A quantum dot of 16 unit cubes in three layers

Layer 1:
· · · ·
A B C D
E F G ·

Layer 2:
· H · ·
I J K L
M N O ·

Layer 3:
· · · ·
P · · ·
· · · ·

Layers are stacked along z, with x to the right and y up the page. Bound the lowest eigenvalue λ of the continuum −∇² in the union of A to P, with ψ = 0 on its surface. How is the kinetic energy shared between the directions?

Bounds, including the ranges in percent, are rounded outwards (lower ones down, upper ones up). Gaps and those ranges come from the printed bounds.

Enlarging the dot lowers λ, so the enclosing 4×3×3 box gives λ ≥ π²(1/16 + 1/9 + 1/9) ≥ 2.810. The ball of the same volume 16, with a radius just under 1.5632, lies lower too (Faber–Krahn), so λ ≥ π²/1.5632² ≥ 4.038. Along a wall-to-wall chord of length ℓ, the kinetic energy is at least π²/ℓ² per unit probability. Summed over the axis-parallel chords through a point, 1/ℓ² is 1/16 + 1/9 + 1/4 = 61/144 in A, I and J; 1/9 + 1/9 + 1/4 = 17/36 in N; 1/16 + 1/4 + 1/4 = 9/16 in B, C and K; 1/9 + 1/4 + 1/4 = 11/18 in E, F, G, M and O; 1/16 + 1/4 + 1 = 21/16 in D and L; 1/9 + 1 + 1 = 19/9 in H and P. So λ ≥ 61π²/144 ≥ 4.180.

A plane section, which costs at least its own lowest level (certified separately), can replace two of the chords. Each cube then pays for its section and for the chord normal to it.

normal | sections and their lower bounds | a cheapest cube | λ ≥
x | AEIMP, BFHJN 4.69; CGKO 4.93; DL 12.33 | A: 4.69 + π²/16 | 5.30
y | ABCDIJKLP 3.04; EFGMNO 3.56; H 19.73 | J: 3.04 + π²/9 | 4.13
z | HIJKLMNO 3.20; ABCDEFG 3.49; P 19.73 | I: 3.20 + π²/9 | 4.29

The inscribed 3×2×2 box ABCEFGIJKMNO gives λ ≤ 11π²/18 ≤ 6.032. A better trial state mixes the normalized ground states of four boxes, each extended by zero: u₁ on ABCEFGIJKMNO (3×2×2, level 6.032), u₂ on ABCDIJKL (4×1×2, level 12.96), u₃ on AIP (1×1×3, level 20.84) and u₄ on HJN (1×3×1, level 20.84). Where they overlap, (∫uᵢuⱼ, ∫∇uᵢ·∇uⱼ) is (0.534, 2.97) for u₁u₂; (0.174, 0.812) for u₁u₃; (0.348, 1.63) for u₁u₄; (0.194, 2.26) for u₂u₃; (0.249, 1.05) for u₂u₄. These are rounded to the safe side, and ψ = 50u₁ + 2u₂ + u₃ + 2u₄ has ∫ψ² ≥ 2705.568 and ∫|∇ψ|² ≤ 16254.68, so λ ≤ 6.008.

Hersch's method gives each shared face its own number p, and adds p∫ψ² over that face to the energy on one side and −p∫ψ² on the other, which changes nothing in total. Each cube then separates into intervals with these Robin coefficients at their ends (∞ at walls), and λ is at least the lowest cube's level. The table gives each interval's two coefficients and its ground state, with rounded constants and coordinates measured within the cube, and adds up the exact levels, each rounded down.

cube | x ends: ground state | y | z | level ≥
A | (∞, −0.68): sin(0.949x) | (0.03, ∞): sin(1.59(1−y)) | (∞, −0.07): sin(1.52z) | 0.90 + 2.52 + 2.32 = 5.74
B | (0.68, 0.55): cos(1.05x − 0.57) | (0.1, ∞): sin(1.63(1−y)) | (∞, −0.24): sin(1.40z) | 1.11 + 2.66 + 1.96 = 5.73
C | (−0.55, 2.6): sin(0.604(1−x) + 0.23) | (0.28, ∞): sin(1.73(1−y)) | (∞, −0.04): sin(1.54z) | 0.36 + 2.99 + 2.38 = 5.73
D | (−2.6, ∞): sinh(2.57(1−x)) | (∞, ∞): sin(πy) | (∞, 0.02): sin(1.58z) | −6.61 + 9.86 + 2.50 = 5.75
E | (∞, −0.62): sin(1.03x) | (∞, −0.03): sin(1.55y) | (∞, −0.09): sin(1.51z) | 1.05 + 2.40 + 2.28 = 5.73
F | (0.62, 0.48): cos(1.00x − 0.55) | (∞, −0.1): sin(1.50y) | (∞, 0): sin(πz/2) | 1.00 + 2.26 + 2.46 = 5.72
G | (−0.48, ∞): sin(1.19(1−x)) | (∞, −0.28): sin(1.37y) | (∞, 0): sin(πz/2) | 1.40 + 1.87 + 2.46 = 5.73
H | (∞, ∞): sin(πx) | (−3.74, ∞): sinh(3.74(1−y)) | (∞, ∞): sin(πz) | 9.86 − 13.96 + 9.86 = 5.76
I | (∞, −0.63): sin(1.02x) | (0.3, ∞): sin(1.74(1−y)) | (0.07, 3.74): sin(1.29(1−z) + 0.33) | 1.03 + 3.03 + 1.66 = 5.72
J | (0.63, 0.67): cos(1.08x − 0.53) | (0.05, 3.74): sin(1.28(1−y) + 0.33) | (0.24, ∞): sin(1.71(1−z)) | 1.17 + 1.63 + 2.92 = 5.72
K | (−0.67, 2.59): sin(0.335(1−x) + 0.13) | (0.33, ∞): sin(1.76(1−y)) | (0.04, ∞): sin(1.60(1−z)) | 0.11 + 3.08 + 2.54 = 5.73
L | (−2.59, ∞): sinh(2.56(1−x)) | (∞, ∞): sin(πy) | (−0.02, ∞): sin(1.56(1−z)) | −6.55 + 9.86 + 2.42 = 5.73
M | (∞, −0.54): sin(1.12x) | (∞, −0.3): sin(1.35y) | (0.09, ∞): sin(1.63(1−z)) | 1.25 + 1.82 + 2.64 = 5.71
N | (0.54, 0.44): cos(0.950x − 0.52) | (∞, −0.05): sin(1.54y) | (0, ∞): cos(πz/2) | 0.90 + 2.36 + 2.46 = 5.72
O | (−0.44, ∞): sin(1.23(1−x)) | (∞, −0.33): sin(1.33y) | (0, ∞): cos(πz/2) | 1.50 + 1.76 + 2.46 = 5.72
P | (∞, ∞): sin(πx) | (∞, ∞): sin(πy) | (−3.74, ∞): sinh(3.74(1−z)) | 9.86 + 9.86 − 13.96 = 5.76

Hence λ ≥ 5.71, set by M, which beats the planes' 5.30. Subdividing tightens this. Each row below uses the optimal p on its grid for the lower bound, and Rayleigh–Ritz with piecewise triquadratic functions for the upper one. Graded parts grow as 1:3:5 from both ends.

parts per side | numbers p | functions | lower | upper | gap/upper | time
1 | 25 | 55 | 5.73 | 5.94 | 3.5% | 10 ms
2 equal | 292 | 695 | 5.779 | 5.878 | 1.7% | 50 ms
4 equal | 2704 | 6799 | 5.819 | 5.866 | 0.80% | 0.7 s
4 graded | 2704 | 6799 | 5.832 | 5.863 | 0.53% | 0.8 s
6 graded | 9540 | 24455 | 5.845 | 5.861 | 0.27% | 6.4 s

Let T be the ground state's kinetic energy along one axis. Multiplying that term by t is the same as dividing lengths along the axis by √t, and the new level is at most 5.861 + (t − 1)T.

axis | t | lower | upper | hence
x | 0.64 | 5.457 | 5.487 | T ≤ 1.13
x | 1.44 | 6.274 | 6.308 | T ≥ 0.938
y | 0.64 | 4.972 | 4.997 | T ≤ 2.47
y | 1.44 | 6.857 | 6.898 | T ≥ 2.26
z | 0.64 | 4.946 | 4.976 | T ≤ 2.55
z | 1.44 | 6.906 | 6.940 | T ≥ 2.37

With 5.845 ≤ λ ≤ 5.861, T is 16% to 20% of λ along x (the best trial state has 17.5%), 38% to 43% of λ along y (the best trial state has 40.6%) and 40% to 44% of λ along z (the best trial state has 41.9%).